Barta's bound for the XXZ model on a 15-site fragment of the square lattice

For 15 spins 1/2, H = Σ (SᵢˣSⱼˣ + SᵢʸSⱼʸ + 2 SᵢᶻSⱼᶻ) over 20 bonds: the path 5–6–…–9, the path 10–11–…–14, 1–3, 2–3, 2–6, 3–4, 3–7, 4–8, 5–10, 6–11, 7–12, 8–13, 9–14, 12–15. Bound the lowest energy E with total Sᶻ = 3/2, and the step from E to the lowest energy with Sᶻ = 5/2.

Bounds are rounded outwards (lower ones down, upper ones up) unless marked “about”, and the stars' minima are rounded down. Errors and the step's range come from the printed bounds.

Rotating the sublattice {3,6,8,10,12,14} by π about z (Marshall) makes every exchange element −1/2, so E ≥ min Hψ/ψ for any ψ > 0 on the 5005 configurations with 6 spins down. If a counts antiparallel bonds, ψ = 1 has Hψ/ψ = 10 − 1.5a. As a is at most 20 and averages 20×2×6×9/(15×14) = 72/7, −20 ≤ E ≤ −5.428.

Take ψ = tᵃ with t = 1.44. Exchanging an antiparallel bond's spins adds −½t^(the change in a) to the diagonal energy. The worst configuration at each a:
a | configurations | down spins of the worst | Hψ/ψ
20 | 1 | {3,6,8,10,12,14} | −10 − ½(2t⁻² + 4t⁻³ + 6t⁻⁴ + 4t⁻⁵ + 4t⁻⁶) ≥ −12.398
18 | 2 | {3,6,8,9,10,12} | −8 − ½(t² + t⁻¹ + 2t⁻² + 4t⁻³ + 5t⁻⁴ + 2t⁻⁵ + 3t⁻⁶) ≥ −11.448
17 | 10 | {3,6,8,10,14,15} | −7 − ½(t³ + 2t⁻¹ + 2t⁻² + 3t⁻³ + 9t⁻⁴) ≥ −11.219
16 | 24 | {3,4,6,10,12,14} | −6 − ½(t⁴ + 1 + 2t⁻¹ + 3t⁻² + 3t⁻³ + 4t⁻⁴ + 2t⁻⁵) ≥ −11.197
15 | 74 | {3,8,10,11,12,14} | −5 − ½(t⁵ + t² + t⁻¹ + 3t⁻² + 3t⁻³ + 5t⁻⁴ + t⁻⁵) ≥ −11.368
14 | 187 | {3,6,7,10,12,14} | −4 − ½(t⁶ + 2 + 4t⁻¹ + 4t⁻² + 3t⁻³) ≥ −12.314
13 | 385 | {3,6,7,10,14,15} | −3 − ½(t⁴ + t² + 2t + 2 + 3t⁻¹ + 4t⁻²) ≥ −10.633
12 | 636 | {3,6…10} | −2 − ½(t⁶ + t³ + t² + 1 + 3t⁻¹ + 5t⁻²) ≥ −11.736
11 | 914 | {3,7,8,10,12,13} | −1 − ½(t⁶ + t³ + t² + 2t + 3 + 2t⁻¹ + t⁻²) ≥ −11.864
10 | 996 | {3,5…9} | −½(t⁶ + 2t³ + 2t² + 2 + t⁻¹ + 2t⁻²) ≥ −11.348
9 | 850 | {6,7,8,9,11,12} | 1 − ½(t⁶ + t³ + 4t² + 3t) ≥ −11.259
8 | 544 | {6,7,8,11,12,13} | 2 − ½(t⁶ + 3t³ + 4t²) ≥ −11.085
7 | 242 | {1,10…14} | 3 − ½(2t⁵ + t⁴ + t³ + 2t² + t) ≥ −9.629
6 | 101 | {1,10,11,12,13,15} | 4 − ½(t⁶ + t⁵ + 2t³ + t² + t) ≥ −8.297
5 | 33 | {10…15} | 5 − ½(t⁶ + 2t⁵ + 2t²) ≥ −7.724
4 | 6 | {1,2,5,6,10,11} | 6 − ½(t⁶ + t⁵ + t² + t) ≥ −3.311
So E ≥ −12.398. Raising t worsens the row a = 14, and lowering it a = 20. Numerically, those values of a hold 3.3% and 67% of the true state's weight.

For comparison, a star of d bonds with Sᶻ = m has its lowest level at −Δ/4 − ½√((d+1)²/4 + (Δ² − 1)m²) if |m| ≤ (d − 1)/2, where Δ = 2 is the zz coupling. Its polarized states, at Δd/4, lie higher. H is the sum of the stars of 2 and 4 bonds around {3,6,8,10,12,14}, with the minima −0.5 − ½√(1.5² + 3×0.5²) and −0.5 − ½√(2.5² + 3×1.5²), so E ≥ −2×1.367 − 4×2.303 = −11.946.

The eigenvector certifies −11.31543 ≤ E ≤ −11.31542. Barta's and Rayleigh's bounds, each optimized, with parameters counted after symmetry and errors relative to that upper end:
  tᵃ (1 parameter): −12.374 (9.4%) and −10.621 (6.1%)
  a factor per bond and site (21 parameters, 0.4 s): −11.459 (1.3%) and −11.089 (2.0%)
  + pairs at distance 2 (39 parameters, 0.8 s): −11.400 (0.75%) and −11.265 (0.45%)
  + all pairs (59 parameters, 1 s): −11.380 (0.57%) and −11.289 (0.23%)
Rayleigh's best t is about 2.161, and at its unrounded value Barta's bound is about −97.7.

With 5 spins down, such functions give [−9.441, −9.208]. So by them alone the step lies between −9.441 + 11.289 = 1.848 and −9.208 + 11.38 = 2.172. That sector's eigenvector certifies [−9.26235, −9.26234], and the two eigenvectors narrow the difference to [2.05307, 2.05309].